The band edge of a layered potential

A particle on the line has H = −d²/dx² + V (ħ²/2m = 1). V is periodic, and each period has layers of widths w = (1/2, 1/4, 1/2, 1, 1/2) and heights h = (0, 10, 3, 10, 1). Enclose the bottom E₀ of the spectrum.

Bounds are rounded outwards (lower ones down, upper ones up), the free gap is rounded down, and the rank-one test's sum is rounded up. Percentages come from the rounded numbers as printed.

The bottom belongs to a periodic function, and H ≥ V + W′ − W² for any W. The mean of V is μ = (5/2 + 3/2 + 10 + 1/2)/(11/4) = 58/11, an upper bound. With W′ = μ − V, W passes the interfaces at 0, 29/11, 16/11, 57/22, −47/22, 0 plus a constant, so centring it gives E₀ ≥ 58/11 − (105/44)² = −817/1936 > −0.43, no better than min V.

On one period −d²/dx² ≥ Δ(1 − |1⟩⟨1|), with Δ ≤ 4π²/(Σw)², the free gap, and |1⟩ the normalized constant. By Cauchy–Schwarz, H ≥ E if E < Δ and Σw/(h + Δ − E) ≤ Σw/Δ. Here 64π²/121 > 26/5 = Δ, and E = 5/2 passes the rank-one test: 5/27 + 5/254 + 5/57 + 10/127 + 5/37 ≤ 0.507 ≤ 55/104. So E₀ ≥ 5/2 = 2.5.

For an upper bound let g be periodic with mean zero and g″ = V − μ, so that ∫Vg = −∫g′². At depth t in each layer, the first-order correction is
  g = 147/176 + 15t/22 − 29t²/11: ∫g′² = 1429/2904, ∫g² = 8851/28160
  g = 91/176 − 43t/22 + 26t²/11: ∫g′² = 2869/5808, ∫g² = 4793/168960
  g = 31/176 − 17t/22 − 25t²/22: ∫g′² = 2767/2904, ∫g² = 1561/61952
  g = −87/176 − 21t/11 + 26t²/11: ∫g′² = 751/363, ∫g² = 621/1280
  g = −7/176 + 31t/11 − 47t²/22: ∫g′² = 4999/2904, ∫g² = 46821/309760
In all ∫g′² = 275/48, ∫g² = 169667/168960 and ∫(V − μ)g² = 1561/23232. So 1 + (2/3)g gives E₀ ≤ 58/11 + (−275/54 + 1561/52272)/(11/4 + 169667/380160) < 3.69.

So 2.50 ≤ E₀ ≤ 3.69, a gap of 69% of the depth below V's mean (1.73). Numerically (uncertified) E₀ ≈ 3.538. On the same scale the lower bounds −0.43 and 2.50 miss it by 229% and 60%, and the upper bounds 5.28 and 3.69 by 101% and 8.8%.